Sharing out the kinetic energy in H₇⁶⁺ as a piece of the simple cubic lattice

Nuclei 1–7, each of charge 1, are fixed at (0,0,1), (0,1,1), (0,2,1), (1,1,1), (2,1,0), (2,1,1) and (2,1,2). An electron in ℝ³, at distances r₁, …, r₇ from them, has H = −½Δ − 1/r₁ − … − 1/r₇ in atomic units. How well do fragments of fewer than 7 nuclei bound its ground energy E from below?

Bounds are rounded outwards (lower ones down, upper ones up). Gaps, and the percentages of them closed, come from the printed bounds.

The point group D₂d makes the sites within {1,3,5,7} and {2,6} equivalent. The distances are
site | to 1 | to 2 | to 3 | to 4 | to 5 | to 6 | to 7
1 | 0 | 1 | 2 | 1.41 | 2.45 | 2.24 | 2.45
2 | 1 | 0 | 1 | 1 | 2.24 | 2 | 2.24
4 | 1.41 | 1 | 1.41 | 0 | 1.41 | 1 | 1.41

If H is an average of Hamiltonians with charges on fewer sites, E is at least the average of their ground energies, since H's ground state is a trial state for each of these fragments. If each fragment's weight is shared among its images under D₂d, it's enough to match the total charges 4 on {1,3,5,7}, 2 on {2,6} and 1 on {4}. Single atoms do best with charge 7 each and the weights 4/7, 2/7 and 1/7, which gives E ≥ −24.5. For more sites, a search with linear programs picks weights, and charges in steps of 0.5. Beyond pairs it skips some sets of sites, favouring the most spread out. Pairs are certified in spheroidal coordinates, larger fragments by Birman–Schwinger.

With nearest-neighbour pairs:
−½Δ − 5/r₁ − 2/r₂ (sites 1 apart) ≥ −14.52, weight 4/5
−½Δ − 2/r₂ − 5/r₄ (sites 1 apart) ≥ −14.52, weight 1/5
The charges add up: (4/5)(5) = 4 on {1,3,5,7}; (4/5)(2) + (1/5)(2) = 2 on {2,6}; (1/5)(5) = 1 on {4}. So E ≥ −(4/5)(14.52) − (1/5)(14.52) ≥ −14.52.

With all pairs:
−½Δ − 3.5/r₁ − 3.5/r₄ (sites 1.41 apart) ≥ −8.91, weight 2/7
−½Δ − 3.5/r₁ − 3.5/r₅ (sites 2.45 apart) ≥ −7.58, weight 1/7
−½Δ − 3.5/r₁ − 3.5/r₆ (sites 2.24 apart) ≥ −7.73, weight 4/7
The charges add up: (2/7)(3.5) + (1/7)(7) + (4/7)(3.5) = 4 on {1,3,5,7}; (4/7)(3.5) = 2 on {2,6}; (2/7)(3.5) = 1 on {4}. So E ≥ −(2/7)(8.91) − (1/7)(7.58) − (4/7)(7.73) ≥ −8.05.

With triples:
−½Δ − 2.5/r₁ − 2.5/r₃ − 2.5/r₆ (sites 2, 2.24, 2.24 apart) ≥ −5.75, weight 28/55
−½Δ − 2/r₁ − 2/r₄ − 2/r₅ (sites 1.41, 2.45, 1.41 apart) ≥ −5.04, weight 1/11
−½Δ − 2.5/r₁ − 2.5/r₄ − 2.5/r₅ ≥ −6.89, weight 2/55
−½Δ − 2.5/r₁ − 2/r₄ − 2/r₆ (sites 1.41, 2.24, 1 apart) ≥ −6.05, weight 4/11
The charges add up: (28/55)(5) + (1/11)(4) + (2/55)(5) + (4/11)(2.5) = 4 on {1,3,5,7}; (28/55)(2.5) + (4/11)(2) = 2 on {2,6}; (1/11)(2) + (2/55)(2.5) + (4/11)(2) = 1 on {4}. So E ≥ −(28/55)(5.75) − (1/11)(5.04) − (2/55)(6.89) − (4/11)(6.05) ≥ −5.84.

With quadruples:
−½Δ − 2/r₁ − 2/r₃ − 1/r₄ − 2/r₆ (sites 2, 1.41, 2.24, 1.41, 2.24, 1 apart) ≥ −5.30, weight 1
Its images average to H, so E ≥ −5.30.

All 7 nuclei together, with 15 Sturmian shells each, give −5.0756 ≤ E ≤ −5.0730 in 1.6 s. Gaps are measured from −5.0730.
fragments | site sets tried | lower | gap/(−E) | previous gap closed | added time
atoms | 3 | −24.5 | 383% | – | –
nearest-neighbour pairs | 2 | −14.52 | 186% | 51% | 0.2 s
all pairs | 7 | −8.05 | 59% | 68% | 0.2 s
triples | 8 | −5.84 | 15% | 74% | 11 s
quadruples | 9 | −5.30 | 4.5% | 70% | 14 s

By weight, the chosen pairs are 2.03 apart, against 1.73 over all 21 pairs. Searching again without one pair and its equivalents takes −8.05 to −8.43 for {1,4}, −8.10 for {1,5} and −8.07 for {1,6}. The pair bound lets each fragment choose its own state, with these uncertified moments:
state | ⟨−½Δ⟩ | ⟨1/r⟩ at 1,3,5,7 | ⟨1/r⟩ at 2,6 | ⟨1/r⟩ at 4
{1,4}, charges 3.5, 3.5 | 5.40 | 2.04 | – | 2.04
{1,5}, charges 3.5, 3.5 | 6.01 | 1.94 | – | –
{1,6}, charges 3.5, 3.5 | 5.94 | 1.95 | 1.95 | –
all 7 | 1.3 | 0.722 | 1.02 | 1.43
On average they pay 5.80 of kinetic energy for 13.9 of attraction, where the real state pays 1.3 for 6.4.

The nuclei repel by at least 13.75, so the −8.05 from all pairs, unlike the atoms' bound, puts this geometry above −0.5, the energy of hydrogen and 6 distant bare nuclei.